Bounds on ground-state correlations in the attractive Hubbard model on the pyrochlore lattice at n = 5/4

Spin-½ electrons move on an infinite three-dimensional lattice with sites A, B, C and D in each cell. Each cell's bonds, with the far end's cell offset in brackets, are A–B, A–C, A–D, B–C, B–D, C–D, B–A(1,0,0), C–A(0,1,0), D–A(0,0,1), B–D(1,0,−1), B–C(1,−1,0), C–D(0,1,−1). Each site has six bonds.

  H = −Σ_bonds t T_ij + Σ_sites U d_i,

with T_ij = Σ_σ (c†_iσ c_jσ + h.c.), n_i = n_i↑ + n_i↓ and d_i = n_i↑ n_i↓. Here t = 1 and U = −4. There are n = 5/4 electrons per site, or 5 per cell, and e is the ground-state energy per site. What can be proved about ⟨d(A000)⟩ and ⟨S(A000)·S(B000)⟩, with S_i the spin at i, and about other local means, in any ground state averaged over the translations and point symmetries of H? Sites are named by position, so B100 is site B of cell (1,0,0).

Bounds and proved ranges are rounded outwards (lower ends down, upper ends up), and a tiny safety margin can shift even round values. Percentages and ratios come from the printed numbers.

Averaging also over spin rotations changes none of the means bounded here. The state's expectation values (moments) have the given density, and obey four more kinds of constraint. Minimizing and maximizing a mean over all symmetric moments that do so is a semidefinite program, whose dual certifies the range.

Positivity: ⟨O†O⟩ ≥ 0 for every O on one bond, and for all linear combinations of the following. Operators are taken from windows: those of radius 0 to 2, counted in bonds, around the site A000 hold 1, 7 and 25 sites. The largest supplies c_i; b_i. That of radius 1 supplies S_i; {n_i, n_i²}; c_i c_i; c†_i c_j; c_i c_j; ñ_i c_j; S_i c_j; c†_i c_j c_j; S_i S_j; S_i c_l; ñ_i c_l. Here a pair i, j is a bond; l is two bonds from i; ñ_i = n_i − 1; b_iσ = (2n_i,−σ − 1)c_iσ. Adjoints and all spin components are included. Positivity is also imposed for all O on the sites A000 B000 C000 D000. These involve 635 moments and give e ≥ −3.4746.

Energy: a ground state lies below every trial state. Uncorrelated sites, filled at random so as to minimize just the on-site terms, have energy −2.5. A BCS state (on-site pair amplitudes up to 0.35) gives e ≤ −3.3832. Separate rods holding 17/24 of the bonds, in matrix-product states of bond dimension 50, give e ≤ −3.2062. So the moments' energy is held below −3.3832.

Stationarity: ⟨[H, O]⟩ = 0 for every number-conserving O. A search among O of low degree gave eight independent equations with no new moments, raising the bound to −3.4742. An example follows. We write P_ij = c†_i↑ c†_i↓ c_j↓ c_j↑ + h.c., X_ij = Σ_σ (c†_iσ c_jσ + h.c.) n_i,−σ, Y_ij = Σ_σ (c†_iσ c_jσ + h.c.)(n_i,−σ − n_j,−σ)², S_ij = ½ c†_i σ c_j + h.c. (σ being the Pauli matrices) and R_kij = c†_k↑ c†_k↓ (c_i↓ c_j↑ + c_j↓ c_i↑) + h.c.
O = Σ_σ n_i,−σ c†_iσ c_jσ − h.c., with i = B010, j = A010, gives after merging equivalent terms
  4⟨d(A010)⟩ − ⟨n(A010) n(B010)⟩ + 4⟨S(A010)·S(B010)⟩ + 2⟨P(A010,B010)⟩ + 2⟨X(A010,B010)⟩ − 2⟨Y(A010,B010)⟩ + ⟨X(A010,A110)⟩ + 2⟨X(C000,B010)⟩ − ⟨n(A010) T(B010,C010)⟩ + 4⟨S(A010)·S(B010,C010)⟩ + 2⟨R(A010,B010,C010)⟩ − 0.5⟨n(B010) T(A010,A110)⟩ + 2⟨S(B010)·S(A010,A110)⟩ + ⟨R(B010,A010,A110)⟩ − ⟨n(B010) T(A010,C100)⟩ + 4⟨S(B010)·S(A010,C100)⟩ + 2⟨R(B010,A010,C100)⟩ = 0.
Without stationarity, the moments found at the lowest and highest ⟨d(A000)⟩ make it −0.62 and 0.84.

Stability: the state is a ground state of H − μN for some chemical potential μ, so ⟨O†[H − μN, O]⟩ ≥ 0. This is imposed for linear combinations of one-site operators from the window of radius 1. Since μ is unknown, they have to conserve N. For Hermitian O it is the sum rule ⟨[O, [H, O]]⟩ ≥ 0:
  O = d(A000) gives 6⟨X(A000,B000)⟩ ≥ 0;
  O = n(A000) gives 6⟨T(A000,B000)⟩ ≥ 0.

The table has the proved ranges as constraints are added, and then as some are weakened again.
constraints | ⟨d(A000)⟩ | ⟨S(A000)·S(B000)⟩ | seconds
single bonds and energy | 0.255 to 0.622 | −0.5238 to 0.0720 | <0.1
positivity and energy | 0.471 to 0.574 | −0.0432 to −0.0001 | 17
+ stationarity | 0.483 to 0.547 | −0.0410 to −0.0030 | 15
+ stability | 0.483 to 0.547 | −0.0410 to −0.0030 | 15
no energy ceiling | 0.249 to 0.626 | −0.1461 to 0.1876 | 13
no energy ceiling and no stability | 0.249 to 0.626 | −0.1461 to 0.1876 | 13
For ⟨d(A000)⟩, stationarity narrows the range by 38%. With no ceiling it is 5.9 times as wide. For ⟨S(A000)·S(B000)⟩, stationarity narrows the range by 12%. With no ceiling it is 8.8 times as wide.

With all constraints, the proved ranges are these, beside uncertified values.
mean | bonds apart | proved range | best trial state
⟨d(A000)⟩ | 0 | 0.483 to 0.547 | 0.514
⟨T(A000,B000)⟩ | 1 | 0.398 to 0.483 | 0.443
⟨T(B000,C100)⟩ | 2 | −0.312 to 0.057 | −0.112
⟨T(B000,B100)⟩ | 2 | −0.470 to 0.205 | −0.112
⟨S(A000)·S(B000)⟩ | 1 | −0.0410 to −0.0030 | −0.0236
⟨S(B000)·S(C100)⟩ | 2 | −0.059 to 0.031 | −0.001
⟨S(B000)·S(B100)⟩ | 2 | −0.093 to 0.043 | −0.001
⟨n(A000) n(B000)⟩ | 1 | 1.355 to 1.945 | 1.545
⟨n(B000) n(C100)⟩ | 2 | 1.143 to 2.071 | 1.561
⟨n(B000) n(B100)⟩ | 2 | 1.015 to 2.192 | 1.561
⟨P(A000,B000)⟩ | 1 | −0.117 to 0.404 | 0.270

The sign of the spin correlation is antiferromagnetic for ⟨S(A000)·S(B000)⟩, and left open for ⟨S(B000)·S(C100)⟩ and ⟨S(B000)·S(B100)⟩. The energy itself is known to 10% of the 0.8832 gained over the uncorrelated sites: −3.4742 ≤ e ≤ −3.3832.